A one-dimensional mixture of three Bose gases and one Fermi gas with contact repulsion

Spinless particles fill an infinite line, with ħ = 1, total density 1 and pair potentials λc δ(x − x′). We bound the ground-state energy per particle, E, at λ = 0.02, 0.2, 1 and 2.

Species | Density | Mass | c with A | c with B | c with C | c with D
A (boson) | 0.5 | 1 | 5 | 1 | 3 | 3
B (boson) | 0.2 | 2 | 1 | 2 | 1 | 0
C (boson) | 0.2 | 2 | 3 | 1 | 4 | 6
D (fermion) | 0.1 | 1 | 3 | 0 | 6 | –

Bounds on E and e(γ) are rounded outwards (lower ones down, upper ones up). Gaps come from the printed numbers.

A Lieb–Liniger gas of density n, inverse mass μ and coupling g has the energy density μn³e(γ)/2, with γ = g/(μn). Here e rises from γ at weak coupling to π²/3, and is enclosed from its integral equation, at the unrounded γ. The lowest state of any symmetry is bosonic, so this is a lower bound for any set of species that share μ and g. Split H into such pieces, where the μ's of those that hold a species add to at most its 1/mass, and the g's of those that hold a pair to at most its λc. The pieces' energies add to a lower bound. Like fermions never meet, so their coupling counts as ∞.

λ | Piece | n | μ | g | γ | e(γ) ≥ | Energy
0.02 | ABC | 0.9 | 0.0007 | 0.000063 | 0.100 | 0.08722 | 0.000022
0.02 | ACD | 0.8 | 0.38 | 0.059937 | 0.197 | 0.1625 | 0.015808
0.02 | AB | 0.7 | 0.37 | 0.019937 | 0.0770 | 0.06829 | 0.004333
0.02 | AD | 0.6 | 0.00043 | 0.0000625 | 0.242 | 0.1954 | 0.000009
0.02 | BC | 0.4 | 0.118 | 0.019937 | 0.422 | 0.3173 | 0.001198
0.02 | A | 0.5 | 0.24887 | 0.0200005 | 0.161 | 0.1350 | 0.002100
0.02 | B | 0.2 | 0.0113 | 0.000063 | 0.0279 | 0.02595 | 0.000001
0.02 | C | 0.2 | 0.0013 | 0.000063 | 0.242 | 0.1954 | 0.000001
0.02 | D | 0.1 | 0.61957 | ∞ | ∞ | 3.289 | 0.001019
So E ≥ 0.02449. Unused coupling: AD 0.0000005, CD 0.060063.
0.2 | ABC | 0.9 | 0.18 | 0.2 | 1.23 | 0.7489 | 0.0491
0.2 | ACD | 0.8 | 0.32 | 0.4 | 1.56 | 0.8874 | 0.0727
0.2 | AD | 0.6 | 0.27 | 0.2 | 1.23 | 0.7489 | 0.0218
0.2 | A | 0.5 | 0.23 | 0.2 | 1.74 | 0.9559 | 0.0137
0.2 | B | 0.2 | 0.32 | 0.2 | 3.13 | 1.384 | 0.0018
0.2 | D | 0.1 | 0.41 | ∞ | ∞ | 3.289 | 0.0007
So E ≥ 0.159. Unused coupling: CC 0.2, CD 0.8.
1 | ABC | 0.9 | 0.21 | 1 | 5.29 | 1.815 | 0.1389
1 | ACD | 0.8 | 0.29 | 2 | 8.62 | 2.202 | 0.1635
1 | AD | 0.6 | 0.31 | 1 | 5.38 | 1.828 | 0.0612
1 | A | 0.5 | 0.19 | 1 | 10.5 | 2.346 | 0.0279
1 | B | 0.2 | 0.29 | 1 | 17.2 | 2.649 | 0.0031
1 | D | 0.1 | 0.4 | ∞ | ∞ | 3.289 | 0.0007
So E ≥ 0.395. Unused coupling: CC 1, CD 4.
2 | ABC | 0.9 | 0.26 | 2 | 8.55 | 2.1963 | 0.20814
2 | ACD | 0.8 | 0.24 | 3 | 15.6 | 2.5951 | 0.15944
2 | AD | 0.6 | 0.44 | 2.95 | 11.2 | 2.3874 | 0.11345
2 | A | 0.5 | 0.06 | 2.05 | 68.3 | 3.1056 | 0.01165
2 | B | 0.2 | 0.24 | 2 | 41.7 | 2.9961 | 0.00288
2 | D | 0.1 | 0.32 | ∞ | ∞ | 3.2898 | 0.00053
So E ≥ 0.496. Unused coupling: AC 1, AD 0.05, CC 3, CD 9.

From above, a group of species shares one Lieb–Liniger wavefunction, with μ averaged over its particles and g over its pairs. Groups that overlap are independent, and add the mean field λc n n′ for each two of their species. Separate domains divide the line; n is then the density inside one, and its energy is weighted by its share.

λ | Group | Domain (share) | n | μ | g | γ | e(γ) ≤ | Energy
0.02 | AC | 1 (1) | 0.7 | 6/7 | 201/2450 | 0.137 | 0.1165 | 0.017126
0.02 | B | 1 (1) | 0.2 | 0.5 | 0.04 | 0.400 | 0.3030 | 0.000606
0.02 | D | 1 (1) | 0.1 | 1 | ∞ | ∞ | 3.290 | 0.001645
Mean field adds 0.008200, so E ≤ 0.02758.
0.2 | A | 1 (0.78) | 25/39 | 1 | 1 | 1.56 | 0.8866 | 0.0911
0.2 | B | 1 (0.78) | 10/39 | 0.5 | 0.4 | 3.12 | 1.384 | 0.0045
0.2 | D | 1 (0.78) | 5/39 | 1 | ∞ | ∞ | 3.290 | 0.0027
0.2 | C | 2 (0.22) | 10/11 | 0.5 | 0.8 | 1.76 | 0.9639 | 0.0398
Mean field adds 0.0641, so E ≤ 0.203.
1 | AC | 1 (0.79) | 70/79 | 6/7 | 201/49 | 5.40 | 1.833 | 0.4317
1 | B | 2 (0.21) | 20/21 | 0.5 | 2 | 4.20 | 1.625 | 0.0737
1 | D | 2 (0.21) | 10/21 | 1 | ∞ | ∞ | 3.290 | 0.0373
So E ≤ 0.543.
2 | AC | 1 (0.79) | 70/79 | 6/7 | 402/49 | 10.8 | 2.365 | 0.5571
2 | B | 2 (0.21) | 20/21 | 0.5 | 4 | 8.40 | 2.184 | 0.0990
2 | D | 2 (0.21) | 10/21 | 1 | ∞ | ∞ | 3.290 | 0.0373
So E ≤ 0.694.

Method | λ = 0.02 | λ = 0.2 | λ = 1 | λ = 2
E ≥, pieces of one species (0.03 s per λ) | 0.01361 | 0.074 | 0.157 | 0.184
E ≥, pieces of up to two species (0.09 s) | 0.02191 | 0.136 | 0.327 | 0.404
E ≥, pieces of up to three species (0.1 s) | 0.02449 | 0.159 | 0.395 | 0.496
E ≥, pieces of up to four species (0.1 s) | 0.02449 | 0.159 | 0.395 | 0.496
E ≤, all independent | 0.02782 | 0.217 | 0.868 | 1.605
E ≤, one group | 1.31595 | 1.316 | 1.316 | 1.316
E ≤, all apart | 0.05759 | 0.302 | 0.736 | 0.932
E ≤, best grouping | 0.02758 | 0.203 | 0.543 | 0.694
best gap/upper bound | 11% | 22% | 27% | 29%